LiH₃⁵⁺ as a square: a lower bound from the local energy, built term by term

An electron moves around these fixed nuclei, with positions (x, y, z) in bohr:
  1: charge 3 at (0.08, 0.08, 0)
  2: charge 1 at (−1.12, 0.08, 0)
  3: charge 1 at (−1.12, −1.12, 0)
  4: charge 1 at (0.08, −1.12, 0)
E is the ground-state energy. In atomic units, without the constant repulsion between the nuclei, H = −∇²/2 + V, where V is the sum over the nuclei of −(charge)/(distance from the nucleus). Write Δ for ∇².
A variational calculation with many Gaussians gives E ≈ −6.806 (computed). The task is to prove a lower bound without a basis set.

Terms that are alike share a coefficient, and are written as sums:
  Σ is over all the nuclei
  Σ_A is over nucleus 1
  Σ_B is over nuclei 2 and 4
  Σ_C is over nucleus 3
  Σ_K is over the pairs (1, 2) and (1, 4), 1.2 apart
  Σ_M is over the pair (1, 3), 1.7 apart
  Σ_N is over the pair (2, 4), 1.7 apart
  Σ_U is over the triple (1, 2, 4)
Inside a sum, a, b and d are the electron's distances from the first, second and third nucleus. So |∇a| = 1 and Δa = 2/a, and c = ∇a·∇b is the cosine of the angle between the directions to the two nuclei. Also r² = x² + y² + z².

The local energy of φ = exp(−S) is
  W = Hφ/φ = V + ΔS/2 − |∇S|²/2.
For any state ψ, integration by parts gives ⟨ψ|H − W|ψ⟩ = ∫|∇ψ − ψ∇φ/φ|²/2 ≥ 0, so E ≥ inf W (Barta's inequality). Here S must be finite inside the region. It may have cusps, but no kink across a surface, which would add a delta function to W. W is concave in the coefficients of S, so optimizing them is a convex problem with one constraint for each configuration, and only a few constraints are active. Adding a multiple of f to S changes W at the rate Δf/2 − ∇S·∇f. It can raise the best bound by at most its coefficient times the sum of these rates, weighted by the active constraints' Lagrange multipliers. Limits are for ε → 0⁺. Where W diverges, the constraint is that its leading coefficient is not negative, and the rates are those of that coefficient. The rates use the printed coefficients. Multipliers and optimized values are only computed. The multipliers add up to 1, apart from those where W diverges, and negligible ones are left out. “Proved” means that W ≥ the bound was verified for all configurations by interval arithmetic on boxes, with 1/r as a coordinate far away, and with each pole bounded through its coefficient. Proved bounds are rounded down, and the gaps and their percentages come from the bounds and E as printed.

Start with S = α Σ_A(a) + β Σ_B(a) + γ Σ_C(a), a product of orbitals on all the nuclei. W's poles at the nuclei must not be negative, so α ≥ 3, β ≥ 1 and γ ≥ 1. But far away all the ∇a are parallel, so |∇S|² tends to at least 36, and the best bound is only −18. S needs each cusp only near its own nucleus.

Each new term comes from a scan of simple ones, with additive constants sized from the variational calculation. Every candidate in turn is added, with all the coefficients roughly optimized, and one is picked by how close its bound comes to the computed E, with a penalty for a long formula. The other candidates shown are sampled afterwards, favouring those that gain, but leaving out any that beat it or nearly tie. Pairs of the candidates shown are tried too, though some may be skipped. A pair is kept only if it looks clearly better than those tried that include the term picked and have no tiny coefficient. The search also tries dropping a term that it added earlier. These tries are reported only when they are adopted.

Round 1. About 330 candidates are tried for a term δf, including these:
  f = Σ_N((a − b)²/(a + b)²), Δf = Σ_N(4(a − b)/(a(a + b)²) − 4(a − b)/(b(a + b)²) + 4(1 − c)/(a + b)² − 4(a − b)²/(a(a + b)³) − 4(a − b)²/(b(a + b)³) + 12(1 + c)(a − b)²/(a + b)⁴).
  f = ln(Σ_A(exp(−1.5a)) + 0.2 Σ_B(exp(−1.5a)) + Σ_C(exp(−1.5a))).
  f = ln(10 Σ_A(exp(−1.5a)) + Σ_B(exp(−1.5a)) + Σ_C(exp(−1.5a))).
  f = Σ_B(1/(0.05 + a²)), Δf = Σ_B(8a²/(0.05 + a²)³ − 6/(0.05 + a²)²).
With all the coefficients optimized again:
  f | best δ | bound
  Σ_N((a − b)²/(a + b)²) | −1.9 | −8.93
  ln(Σ_A(exp(−1.5a)) + 0.2 Σ_B(exp(−1.5a)) + Σ_C(exp(−1.5a))) | −1.5 | −7.13
  ln(10 Σ_A(exp(−1.5a)) + Σ_B(exp(−1.5a)) + Σ_C(exp(−1.5a))) | −1.9 | −6.92
  Σ_B(1/(0.05 + a²)) | no gain (meaning under about 1% of what is left to gain)
Keep ln(10 Σ_A(exp(−1.5a)) + Σ_B(exp(−1.5a)) + Σ_C(exp(−1.5a))), so that S = α Σ_A(a) + β Σ_B(a) + γ Σ_C(a) + δ ln(10 Σ_A(exp(−1.5a)) + Σ_B(exp(−1.5a)) + Σ_C(exp(−1.5a))).
With δ = −1.93, γ = 0.09, β = 0.0007 and α = 0.27, E ≥ −6.921 is proved, which leaves a gap of 0.12 to the computed E.
At the optimum, the active constraints are:
  (1) (−0.02, −0.35, 0.32), 0.55 from nucleus 1: multiplier 0.61
  (2) (0.23, 0.23, 0), 0.21 from nucleus 1: multiplier 0.39
  (3) (ε − 1.12, 0.08, 0), on nucleus 2: εW → β − 0.518δ − 1 (to three digits), multiplier 0.039

Round 2. About 330 candidates are tried for a term ηf, including these:
  f = x²y²/(0.05 + r²)³, Δf = 2x²/(0.05 + r²)³ + 2y²/(0.05 + r²)³ − 66x²y²/(0.05 + r²)⁴ + 48r²x²y²/(0.05 + r²)⁵.
  f = Σ_K(a/(a + b)), Δf = Σ_K(2/(a(a + b)) − 2(2 + c)/(a + b)² − 2a/(b(a + b)²) + 4a(1 + c)/(a + b)³).
  f = x²y²/(0.2 + r²)³, Δf = 2x²/(0.2 + r²)³ + 2y²/(0.2 + r²)³ − 66x²y²/(0.2 + r²)⁴ + 48r²x²y²/(0.2 + r²)⁵.
  f = Σ_K(ln(a + b)), Δf = Σ_K(2/(a(a + b)) + 2/(b(a + b)) − 2(1 + c)/(a + b)²).
  f = Σ_M((a − b)²), Δf = Σ_M(12 − 4a/b − 4b/a − 4c).
One more from the sample is left out, because its weighted sum of rates is unreliable.
With all the coefficients optimized again:
  f | rates at (1), (2), (3) | weighted sum | best η | bound
  x²y²/(0.05 + r²)³ | 5.7, −51, 0 | −16 | −0.00024 | −6.916
  Σ_K(a/(a + b)) | −1.6, 0.88, −0.83 | −0.67 | −0.068 | −6.884
  x²y²/(0.2 + r²)³ | 1.6, −6.1, 0 | −1.4 | −0.0020 | −6.917
  Σ_K(ln(a + b)) | −0.16, −1.8, 0.83 | −0.77 | −0.084 | −6.856
  Σ_M((a − b)²) | 7.2, −14, 0 | −1.1 | −0.0092 | −6.914
Keep Σ_K(ln(a + b)), so that S = α Σ_A(a) + β Σ_B(a) + γ Σ_C(a) + δ ln(10 Σ_A(exp(−1.5a)) + Σ_B(exp(−1.5a)) + Σ_C(exp(−1.5a))) + η Σ_K(ln(a + b)).
With η = −0.084, δ = −2, γ = 0.044, β = 0.094 and α = 0.258, E ≥ −6.857 is proved, which leaves a gap of 0.051.
At the optimum, the active constraints are:
  (1) (−0.2, −0.2, 0.66), 0.77 from nucleus 1: multiplier 0.37
  (2) (−0.41, 0.13, 0), 0.49 from nucleus 1: multiplier 0.36
  (3) (0.28, 0.28, 0), 0.28 from nucleus 1: multiplier 0.27
  (4) (0.08 + ε, 0.08, 0), on nucleus 1: εW → α − 1.44δ + 1.67η − 3 (to three digits), multiplier 0.73

Round 3. About 330 candidates are tried for a term ζf, including these:
  f = Σ_K((a − b)⁴), Δf = Σ_K(8(a − b)³/a − 8(a − b)³/b + 24(1 − c)(a − b)²).
  f = Σ_M((a − b)³), Δf = Σ_M(−6a²/b + 30a + 6b²/a − 30b − 12ac + 12bc).
  f = √(0.05 + r²), Δf = 3/√(0.05 + r²) − r²/((0.05 + r²)√(0.05 + r²)).
  f = Σ_U(abd/(a + b + d)³).
With all the coefficients optimized again:
  f | rates at (1), (2), (3), (4) | weighted sum | best ζ | bound
  Σ_K((a − b)⁴) | 3.4, 5.8, −19, −14 | −12 | −0.0022 | −6.833
  Σ_M((a − b)³) | −7.4, −14, 26, 8.6 | 5.5 | 0.0031 | −6.844
  √(0.05 + r²) | −1.4, −0.030, −0.37, 0 | −0.63 | −0.027 | −6.841
  Σ_U(abd/(a + b + d)³) | −0.0487, −0.0619, −0.0314, 0.104 | 0.027 | 0.26 | −6.852
Keep Σ_K((a − b)⁴), so that S = α Σ_A(a) + β Σ_B(a) + γ Σ_C(a) + δ ln(10 Σ_A(exp(−1.5a)) + Σ_B(exp(−1.5a)) + Σ_C(exp(−1.5a))) + η Σ_K(ln(a + b)) + ζ Σ_K((a − b)⁴).
With ζ = −0.0021, η = −0.09, δ = −1.85, γ = 0.034, β = 0.115 and α = 0.457, E ≥ −6.834 is proved, which leaves a gap of 0.028.
At the optimum, the active constraints are:
  (1) (0.25, 0.25, 0.25), 0.35 from nucleus 1: multiplier 0.39
  (2) (−0.35, 0.1, 0), 0.43 from nucleus 1: multiplier 0.29
  (3) (−0.2, −0.2, 0.66), 0.77 from nucleus 1: multiplier 0.22
  (4) (0.028, 0.028, 0), 0.074 from nucleus 1: multiplier 0.06
  (5) (0.2, −1.42, 0), 0.32 from nucleus 4: multiplier 0.04

Round 4. About 320 candidates are tried for a term κf, including these:
  f = Σ_K(1/(a + b)), Δf = Σ_K(−2/(a(a + b)²) − 2/(b(a + b)²) + 4(1 + c)/(a + b)³).
  f = Σ_U(ln(a² + b² + d²)).
  f = Σ_U(abd/(a + b + d)²).
  f = Σ_K(b/(1 + a)), Δf = Σ_K(2/(b(1 + a)) − 2b/(a(1 + a)²) − 2c/(1 + a)² + 2b/(1 + a)³).
  f = ln(Σ_A(exp(−2.5a)) + 0.2 Σ_B(exp(−2.5a)) + Σ_C(exp(−2.5a))).
  f = Σ_N(ab/(0.1 + a + b)), Δf = Σ_N(2a/(b(0.1 + a + b)) + 2b/(a(0.1 + a + b)) + 2c/(0.1 + a + b) − 2a(2 + c)/(0.1 + a + b)² − 2b(2 + c)/(0.1 + a + b)² + 4ab(1 + c)/(0.1 + a + b)³).
With all the coefficients optimized again:
  f | rates at (1), (2), (3), (4), (5) | weighted sum | best κ | bound
  Σ_K(1/(a + b)) | 2.42, −1.71, 1.67, −17.4, 1.86 | −0.15 | −0.047 | −6.8281
  Σ_U(ln(a² + b² + d²)) | −2.14, 2.61, −0.879, 5.90, −2.83 | −0.030 | no gain
  Σ_U(abd/(a + b + d)²) | −0.153, −0.116, −0.213, 2.17, −0.0919 | −0.014 | no gain
  Σ_K(b/(1 + a)) | −1.29, 3.79, 1.20, −13.4, −0.192 | 0.048 | no gain
  ln(Σ_A(exp(−2.5a)) + 0.2 Σ_B(exp(−2.5a)) + Σ_C(exp(−2.5a))) | 1.04, 1.07, 4.00, −25.6, 2.11 | 0.14 | 0.052 | −6.8295
  Σ_N(ab/(0.1 + a + b)) | −0.865, 1.14, −0.317, 1.15, −0.297 | −0.019 | −0.044 | −6.8328
Keep Σ_K(1/(a + b)), so that S = α Σ_A(a) + β Σ_B(a) + γ Σ_C(a) + δ ln(10 Σ_A(exp(−1.5a)) + Σ_B(exp(−1.5a)) + Σ_C(exp(−1.5a))) + η Σ_K(ln(a + b)) + ζ Σ_K((a − b)⁴) + κ Σ_K(1/(a + b)).
With κ = −0.05, ζ = −0.002, η = −0.157, δ = −1.894, γ = 0.037, β = 0.134 and α = 0.44, E ≥ −6.829 is proved, which leaves a gap of 0.023.
At the optimum, the active constraints are:
  (1) (−0.29, 0.13, 0), 0.37 from nucleus 1: multiplier 0.33
  (2) (0.167, 0.167, 0.177), 0.22 from nucleus 1: multiplier 0.28
  (3) (−0.17, −0.17, 0.79), 0.87 from nucleus 1: multiplier 0.21
  (4) (0.31, −1.62, 0), 0.55 from nucleus 4: multiplier 0.09
  (5) (0.174, −0.067, 0.002), 0.17 from nucleus 1: multiplier 0.09

Round 5. About 320 candidates are tried for a term νf, including these:
  f = Σ_N(ln(a + b)), Δf = Σ_N(2/(a(a + b)) + 2/(b(a + b)) − 2(1 + c)/(a + b)²).
  f = ln(2 Σ_A(exp(−2.5a)) + Σ_B(exp(−2.5a)) + Σ_C(exp(−2.5a))).
  f = ln(Σ_A(exp(−6a)) + Σ_B(exp(−6a)) + 10 Σ_C(exp(−6a))).
  f = 1/Σ(1/(0.2 + a)), for which, with m for the sum, ∇m = Σ((−1/(0.2 + a)²)∇a), Δm = Σ(2/(0.2 + a)³ − 2/(a(0.2 + a)²)) and Δf = 2|∇m|²/m³ − Δm/m².
  f = ln(Σ_A(exp(−3a)) + 0.5 Σ_B(exp(−3a)) + Σ_C(exp(−3a))).
  f = Σ_M(1/(0.5 + ab)), Δf = Σ_M(−2a/(b(0.5 + ab)²) − 2b/(a(0.5 + ab)²) − 2c/(0.5 + ab)² + 2a²/(0.5 + ab)³ + 2b²/(0.5 + ab)³ + 4abc/(0.5 + ab)³).
The rates are left out, because not all their weighted sums are reliable.
With all the coefficients optimized again:
  f | best ν | bound
  Σ_N(ln(a + b)) | −0.011 | −6.8276
  ln(2 Σ_A(exp(−2.5a)) + Σ_B(exp(−2.5a)) + Σ_C(exp(−2.5a))) | 0.047 | −6.8239
  ln(Σ_A(exp(−6a)) + Σ_B(exp(−6a)) + 10 Σ_C(exp(−6a))) | 0.0053 | −6.8264
  1/Σ(1/(0.2 + a)) | −0.040 | −6.8266
  ln(Σ_A(exp(−3a)) + 0.5 Σ_B(exp(−3a)) + Σ_C(exp(−3a))) | 0.039 | −6.8221
  Σ_M(1/(0.5 + ab)) | 0.0012 | −6.8271
Keep ln(Σ_A(exp(−3a)) + 0.5 Σ_B(exp(−3a)) + Σ_C(exp(−3a))), so that S = α Σ_A(a) + β Σ_B(a) + γ Σ_C(a) + δ ln(10 Σ_A(exp(−1.5a)) + Σ_B(exp(−1.5a)) + Σ_C(exp(−1.5a))) + η Σ_K(ln(a + b)) + ζ Σ_K((a − b)⁴) + κ Σ_K(1/(a + b)) + ν ln(Σ_A(exp(−3a)) + 0.5 Σ_B(exp(−3a)) + Σ_C(exp(−3a))).
With ν = 0.04, κ = −0.06, ζ = −0.0012, η = −0.167, δ = −2.14, γ = 0.027, β = 0.1306 and α = 0.214, E ≥ −6.8229 is proved, which leaves a gap of 0.017.
At the optimum, the active constraints are:
  (1) (0.234, −0.077, 0.001), 0.22 from nucleus 1: multiplier 0.5
  (2) (−0.17, −0.17, 0.71), 0.79 from nucleus 1: multiplier 0.34
  (3) (−1.6, 0.48, 0), 0.62 from nucleus 2: multiplier 0.08
  (4) (−0.66, 0.05, 0), 0.46 from nucleus 2: multiplier 0.06
  (5) (0.17, 0.17, 0.07), 0.15 from nucleus 1: multiplier 0.02

Round 6. About 310 candidates are tried for a term τf, including these:
  f = Σ_M(ln(0.2 + (a − b)²)), Δf = Σ_M(4(a − b)/(a(0.2 + (a − b)²)) − 4(a − b)/(b(0.2 + (a − b)²)) + 4(1 − c)/(0.2 + (a − b)²) + 8(a − b)²(c − 1)/(0.2 + (a − b)²)²).
  f = ln(Σ(exp(−3a))), for which, with m for the sum, ∇m = Σ((−3 exp(−3a))∇a), Δm = Σ((9 − 6/a) exp(−3a)) and Δf = Δm/m − |∇m|²/m².
  f = ln(Σ(1/(0.2 + a))), for which, with m for the sum, ∇m = Σ((−1/(0.2 + a)²)∇a), Δm = Σ(2/(0.2 + a)³ − 2/(a(0.2 + a)²)) and Δf = Δm/m − |∇m|²/m².
  f = Σ_A(1/(0.5 + a²)), Δf = Σ_A(8a²/(0.5 + a²)³ − 6/(0.5 + a²)²).
  f = ln(Σ_A(exp(−4a)) + Σ_B(exp(−4a)) + 0.03 Σ_C(exp(−4a))).
  f = Σ_C(√(0.2 + a²)), Δf = Σ_C(3/√(0.2 + a²) − a²/((0.2 + a²)√(0.2 + a²))).
  f = Σ_M(ln(0.5 + (a − b)²)), Δf = Σ_M(4(a − b)/(a(0.5 + (a − b)²)) − 4(a − b)/(b(0.5 + (a − b)²)) + 4(1 − c)/(0.5 + (a − b)²) + 8(a − b)²(c − 1)/(0.5 + (a − b)²)²).
With all the coefficients optimized again:
  f | rates at (1), (2), (3), (4), (5) | weighted sum | best τ | bound
  Σ_M(ln(0.2 + (a − b)²)) | −2.5, 2.6, 4.2, 4.5, −6.8 | 0.10 | no gain
  ln(Σ(exp(−3a))) | −3.51, 5.25, 4.86, −3.92, −9.91 | −0.015 | no gain
  ln(Σ(1/(0.2 + a))) | 0.19, 1.2, 1.9, −1.2, −2.8 | 0.53 | 0.0023 | −6.8211
  Σ_A(1/(0.5 + a²)) | −4.4, 3.1, 0.93, 2.2, −7.0 | −1.1 | −0.0021 | −6.8206
  ln(Σ_A(exp(−4a)) + Σ_B(exp(−4a)) + 0.03 Σ_C(exp(−4a))) | −5.4, 7.7, 6.3, −6.1, −14 | −0.22 | −0.0044 | −6.8216
  Σ_C(√(0.2 + a²)) | 0.0390, 0.241, −1.53, 1.46, −2.25 | 0.022 | 0.19 | −6.8193
  Σ_M(ln(0.5 + (a − b)²)) | −2.10, 2.65, 1.74, 4.35, −6.15 | 0.13 | 0.0031 | −6.8219
Keep Σ_C(√(0.2 + a²)), so that S = α Σ_A(a) + β Σ_B(a) + γ Σ_C(a) + δ ln(10 Σ_A(exp(−1.5a)) + Σ_B(exp(−1.5a)) + Σ_C(exp(−1.5a))) + η Σ_K(ln(a + b)) + ζ Σ_K((a − b)⁴) + κ Σ_K(1/(a + b)) + ν ln(Σ_A(exp(−3a)) + 0.5 Σ_B(exp(−3a)) + Σ_C(exp(−3a))) + τ Σ_C(√(0.2 + a²)).
With τ = 0.2, ν = 0.04, κ = −0.05, ζ = −0.0013, η = −0.156, δ = −2.14, γ = −0.168, β = 0.1297 and α = 0.207, E ≥ −6.8199 is proved, which leaves a gap of 0.014.

In all, S = 0.207 Σ_A(a) + 0.1297 Σ_B(a) − 0.168 Σ_C(a) − 2.14 ln(10 Σ_A(exp(−1.5a)) + Σ_B(exp(−1.5a)) + Σ_C(exp(−1.5a))) − 0.156 Σ_K(ln(a + b)) − 0.0013 Σ_K((a − b)⁴) − 0.05 Σ_K(1/(a + b)) + 0.04 ln(Σ_A(exp(−3a)) + 0.5 Σ_B(exp(−3a)) + Σ_C(exp(−3a))) + 0.2 Σ_C(√(0.2 + a²))
gives E ≥ −6.8199. The gap is 0.20% of the binding energy, −E.